What does it cost to align the spins of Gd²⁰⁺?

Gd²⁰⁺ (ruthenium-like gadolinium) has 44 electrons and a fixed nucleus, with H = Σᵢ(−½∇ᵢ² − 64/rᵢ) + W (continuum, nonrelativistic, atomic units), where W sums 1/rᵢⱼ over 946 pairs. Bound the lowest energy E(S) at total spin S = 0, 3, 7, 10, 13, 16, 17, 21 and 22, and compare it with the ground state's, E₀.

Bounds, including those on the percentage cost of full polarization, are rounded outwards (lower ones down, upper ones up). Gaps and percentages come from the printed numbers.

The Hartree–Fock determinant [Kr] 4d⁸ ³F gives E₀ ≤ −10669. A multiplet of spin S or more has a component with 22 + S electrons up and 22 − S down, which fill levels separately. Without W, shell n holds n² of each at −2048/n²:

S | up, by shell | down, by shell | Σ 1/(2n²) | E(S) ≥
0 | 1 + 4 + 9 + 8 | 1 + 4 + 9 + 8 | 7/2 | −14336
3 | 1 + 4 + 9 + 11 | 1 + 4 + 9 + 5 | 7/2 | −14336
7 | 1 + 4 + 9 + 15 | 1 + 4 + 9 + 1 | 7/2 | −14336
10 | 1 + 4 + 9 + 16 + 2 | 1 + 4 + 7 | 1543/450 | −14045
13 | 1 + 4 + 9 + 16 + 5 | 1 + 4 + 4 | 299/90 | −13608
16 | 1 + 4 + 9 + 16 + 8 | 1 + 4 + 1 | 1447/450 | −13171
17 | 1 + 4 + 9 + 16 + 9 | 1 + 4 | 159/50 | −13026
21 | 1 + 4 + 9 + 16 + 13 | 1 | 69/25 | −11305
22 | 1 + 4 + 9 + 16 + 14 | 0 | 57/25 | −9339

This already excludes S = 22 for the ground state. Smearing the 44 electrons to Gaussians of width s lowers their repulsion, and their difference from a screening charge (charges q shaped like exp(−r²/a²)) has a positive Coulomb energy. Dropping that square gives Onsager's inequality W ≥ Σᵢu(rᵢ) − D, with u(r) = maxₛ[Σq erf(r/√(a² + s²))/r − 1/(√(2π)s)] and D = ΣΣqq′/√(π(a² + a′²)). That leaves independent electrons, whose lowest levels we add up. In −½∇² − 64/r + u with no condition on the spin, (q, a) = (1.7, 0.023), (5.7, 0.066), (16.2, 0.17), (20.3, 0.47) gives D ≤ 3221.43 and, per electron, the lower bounds 1s² −1771.73, 2s² −303.41, 2p⁶ −291.06, 3s² −84.25, 3p⁶ −78.54, 3d¹⁰ −67.61, 4s² −31.73, 4p⁶ −29.36, 4d⁸ −25.02, so E₀ ≥ −7652.26 − 3221.43 ≥ −10874.

Refitting the screening for each S, and taking a determinant of that spin, brackets each excitation energy:

S | determinant | E(S) ≤ | E(S) ≥ | E(S) − E₀
0 | [Kr] 4d⁸ | −10668 | −10874 | 0 to 206
3 | [Kr] 4d⁶ 4f² | −10658 | −10863 | 0 to 216
7 | [Ar] 3d¹⁰ 4s² 4p³ 4d⁵ 4f⁶ | −10627 | −10828 | 0 to 247
10 | [Ar] 3d⁸ 4s 4p³ 4d⁵ 4f⁷ 5s 5p | −10516 | −10709 | 0 to 358
13 | [Ar] 3d⁵ 4s 4p³ 4d⁵ 4f⁷ 5s 5p³ 5d | −10351 | −10532 | 137 to 523
16 | [Ne] 3s² 3p³ 3d⁵ 4s 4p³ 4d⁵ 4f⁷ 5s 5p³ 5d⁴ | −10140 | −10307 | 362 to 734
17 | [Ne] 3s 3p³ 3d⁵ 4s 4p³ 4d⁵ 4f⁷ 5s 5p³ 5d⁵ | −10062 | −10224 | 445 to 812
21 | 1s² 2s 2p³ 3s 3p³ 3d⁵ 4s 4p³ 4d⁵ 4f⁷ 5s 5p³ 5d⁵ 5f⁴ | −8830 | −8951 | 1718 to 2044
22 | 1s 2s 2p³ 3s 3p³ 3d⁵ 4s 4p³ 4d⁵ 4f⁷ 5s 5p³ 5d⁵ 5f⁵ | −7015 | −7112 | 3557 to 3859

Here are the certificates for four of these rows. For S = 10, (q, a) = (1.9, 0.024), (6.4, 0.071), (16, 0.19), (19.3, 0.5) and D ≤ 3066.83 (the unrounded sum of self-energies near 60.0, 230, 538, 297 and cross terms near 183, 179, 82.7, 570, 276, 651). For S = 13, (q, a) = (2.1, 0.025), (7.3, 0.076), (15.8, 0.22), (18.3, 0.57) and D ≤ 2853.78 (the unrounded sum of self-energies near 70.4, 280, 453, 234 and cross terms near 216, 169, 76.0, 559, 262, 534). For S = 17, (q, a) = (2.4, 0.027), (8.8, 0.087), (15.2, 0.27), (17.4, 0.69) and D ≤ 2621.47 (the unrounded sum of self-energies near 85.1, 355, 341, 175 and cross terms near 262, 152, 68.2, 532, 248, 403). For S = 22, (q, a) = (1.9, 0.038), (6.3, 0.11), (16.3, 0.29), (19.4, 0.72) and D ≤ 2071.74 (the unrounded sum of self-energies near 37.9, 144, 365, 209 and cross terms near 116, 119, 57.7, 374, 189, 460). Lower bounds on the filled levels:

subshell | S = 10 | S = 13 | S = 17 | S = 22
1s | 1↑ 1↓ −1778.88 | 1↑ 1↓ −1787.74 | 1↑ 1↓ −1799.33 | 1↑ −1865.87
2s | 1↑ 1↓ −309.66 | 1↑ 1↓ −318.17 | 1↑ 1↓ −327.51 | 1↑ −360.29
2p | 3↑ 3↓ −297.60 | 3↑ 3↓ −306.30 | 3↑ 3↓ −315.98 | 3↑ −353.83
3s | 1↑ 1↓ −87.60 | 1↑ 1↓ −92.92 | 1↑ −99.30 | 1↑ −111.92
3p | 3↑ 3↓ −82.07 | 3↑ 3↓ −87.62 | 3↑ −94.26 | 3↑ −108.22
3d | 5↑ 3↓ −71.65 | 5↑ −77.92 | 5↑ −85.14 | 5↑ −100.90
4s | 1↑ −33.21 | 1↑ −35.52 | 1↑ −38.41 | 1↑ −42.92
4p | 3↑ −30.85 | 3↑ −33.19 | 3↑ −36.12 | 3↑ −40.96
4d | 5↑ −26.55 | 5↑ −28.97 | 5↑ −32.03 | 5↑ −37.12
4f | 7↑ −21.06 | 7↑ −23.56 | 7↑ −26.94 | 7↑ −31.70
5s | 1↑ −16.79 | 1↑ −17.62 | 1↑ −18.57 | 1↑ −20.12
5p | 1↑ −15.76 | 3↑ −16.59 | 3↑ −17.52 | 3↑ −19.14
5d | empty | 1↑ −14.76 | 5↑ −15.67 | 5↑ −17.28
5f | empty | empty | empty | 5↑ −14.77

So E(10) ≥ −7641.98 − 3066.83 ≥ −10709, E(13) ≥ −7677.79 − 2853.78 ≥ −10532, E(17) ≥ −7602.32 − 2621.47 ≥ −10224 and E(22) ≥ −5039.82 − 2071.74 ≥ −7112. As −10532 > −10669, every ground state of Gd²⁰⁺ has S ≤ 12. S = 10 is not excluded: its determinant is 153 above the best one, but its gap is 193. Between neighbouring rows the bounds prove E(13) < E(16), E(17) < E(21) and E(21) < E(22).

Each gap, split by evaluating the steps in the determinant, against its exchange energy X (uncertified):

S | gap | smearing loss | dropped square | the rest | X | gap/X
0 | 206 | 90 | 113 | 3 | 217 | 0.95
3 | 205 | 89 | 113 | 3 | 218 | 0.94
7 | 201 | 87 | 112 | 2 | 220 | 0.91
10 | 193 | 83 | 107 | 3 | 216 | 0.89
13 | 181 | 78 | 101 | 2 | 209 | 0.87
16 | 167 | 71 | 94 | 2 | 206 | 0.81
17 | 162 | 69 | 91 | 2 | 206 | 0.79
21 | 121 | 50 | 69 | 2 | 188 | 0.64
22 | 97 | 36 | 60 | 1 | 173 | 0.56

From S = 0 to 22 the antiparallel pairs, which no Fermi hole keeps apart, go from 484 to 0, and the smearing loss from 41% to 21% of X. Full polarization costs between 33.3% and 35.5% of the total binding energy.